Consistent marginals for a spin-½ chain with XZX and ZZ terms

Each site n ∈ ℤ has a spin ½, with Pauli matrices Xₙ, Yₙ, Zₙ, and

H = Σₙ [−XₙZₙ₊₁Xₙ₊₂ − 0.75 ZₙZₙ₊₁].

Bound the ground-state energy per site, e, by requiring a cluster's density matrix to look translation invariant.

Gaps and percentages come from the printed, rounded numbers, unless stated otherwise.

On sites 1…5, sharing each term equally among its copies gives

K = −(1/3) (X₁Z₂X₃ + X₂Z₃X₄ + X₃Z₄X₅) − (3/16) (Z₁Z₂ + Z₂Z₃ + Z₃Z₄ + Z₄Z₅),

whose translates add up to H. The sectors of K begin at −1.141205 for even parity of the number of steps down from all spins up and −1.141205 for odd. So e ≥ −1.1413 (bounds are verified and rounded outwards). Averaged over translations, the true state has the same reduced density matrix (marginal) on sites 1…4 and on 2…5, and minimizing ⟨K⟩ under that condition raises the bound to −1.1046. To see what matters, each row below requires one more operator to have the same mean on all its copies in the cluster. Each was picked for its gain and simplicity, from up to 13 tried at that step.

operator | copies' means in the previous optimal density matrix | e ≥ | part of the full gain so far | lost if only this row is dropped (from unrounded values)
ZₙZₙ₊₂ | 0.37, 1.00, 0.37 | −1.1096 | 86% | 9%
ZₙZₙ₊₁ | 0.404, 0.334, 0.334, 0.404 | −1.1065 | 95% | 3%
XₙYₙ₊₁Xₙ₊₂Yₙ₊₃ | 0.251, 0.267 | −1.1060 | 96% | 2%
YₙYₙ₊₁Xₙ₊₂Xₙ₊₃ | 0.251, 0.235 | −1.1056 | 97% | 1%
XₙZₙ₊₁Xₙ₊₂ | 0.839, 0.831, 0.841 | −1.1053 | 98% | 0.8%

The multipliers of these conditions add terms that cancel between translates. Rounded, they give the certificate

K′ = −0.335 X₁Z₂X₃ − 0.385 X₂Z₃X₄ − 0.28 X₃Z₄X₅ − 0.14 Z₁Z₂ − 0.235 Z₂Z₃ − 0.13 Z₃Z₄ − 0.245 Z₄Z₅ − 0.065 Z₁Z₃ + 0.125 Z₂Z₄ − 0.06 Z₃Z₅ − 0.1 X₁Y₂X₃Y₄ + 0.1 X₂Y₃X₄Y₅ + 0.055 Y₁Y₂X₃X₄ − 0.055 Y₂Y₃X₄X₅.

The sectors of K′ begin at −1.10582 for even parity and −1.10582 for odd. So e ≥ −1.1059. The last row's −1.1053 uses the multipliers before rounding, and the full −1.1046 uses all the conditions, in separate certificates.

Matrix-product states of bond dimension χ give e ≤ −0.99999 (χ = 2), −1.074 (χ = 4) and −1.076 (χ = 8 to 32). The best product state found has −0.781, so the correlation energy is about 0.295. The table's three lower bounds impose no condition, equal means for the terms of H, and equal marginals. The gap from the third to −1.076 is given relative to the correlation energy.

cluster | states | no condition | terms of H | marginals | gap | time
1, 2, 3 | 8 | −1.25 | −1.25 | −1.25 | 59% | 0.02 s
1…4 | 16 | −1.25 | −1.25 | −1.25 | 59% | 0.02 s
1…5 | 32 | −1.1413 | −1.138 | −1.1046 | 9.7% | 0.03 s
1…6 | 64 | −1.117 | −1.107 | −1.098 | 7.5% | 0.06 s
1…7 | 128 | −1.1059 | −1.093 | −1.093 | 5.8% | 0.4 s

Hence −1.093 ≤ e ≤ −1.076. The lower bound comes from the marginals on sites 1…7, by a separate certificate that is not printed. On sites 1…7, operators outside H add nothing to the digits of −1.093.

uncertified mean | optimum on 5 spins | on 7 | trial state
XₙZₙ₊₁Xₙ₊₂ | 0.837 | 0.850 | 0.909
ZₙZₙ₊₁ | 0.357 | 0.324 | 0.223
ZₙZₙ₊₂ | 0.339 | 0.292 | 0.113
XₙYₙ₊₁Xₙ₊₂Yₙ₊₃ | 0.244 | 0.227 | 0.193
YₙYₙ₊₁Xₙ₊₂Xₙ₊₃ | 0.241 | 0.213 | 0.097

The optimum has entropy 1.92 bits on sites 1…5 but 2.11 on 1…4, a drop that no translation-invariant state can have. On 1…7 the drop is 0.92 bits.

With coefficient g on O = ZₙZₙ₊₁, equal marginals within sites 1…6 and freshly optimized trial states with χ ≤ 16 give:

g | e ≥ | e ≤ | product state | gap | ⟨O⟩ at the optimum | in the trial state
−0.375 | −1.0198 | −1.0178 | −0.5703 | 0.45% | 0.113 | 0.097
−0.75 | −1.098 | −1.076 | −0.781 | 7.5% | 0.338 | 0.223
−1.125 | −1.299 | −1.250 | −1.125 | 39% | 0.725 | 0.848
−1.5 | −1.610 | −1.588 | −1.500 | 25% | 0.894 | 0.933
−2.25 | −2.3143 | −2.3069 | −2.2500 | 13% | 0.966 | 0.973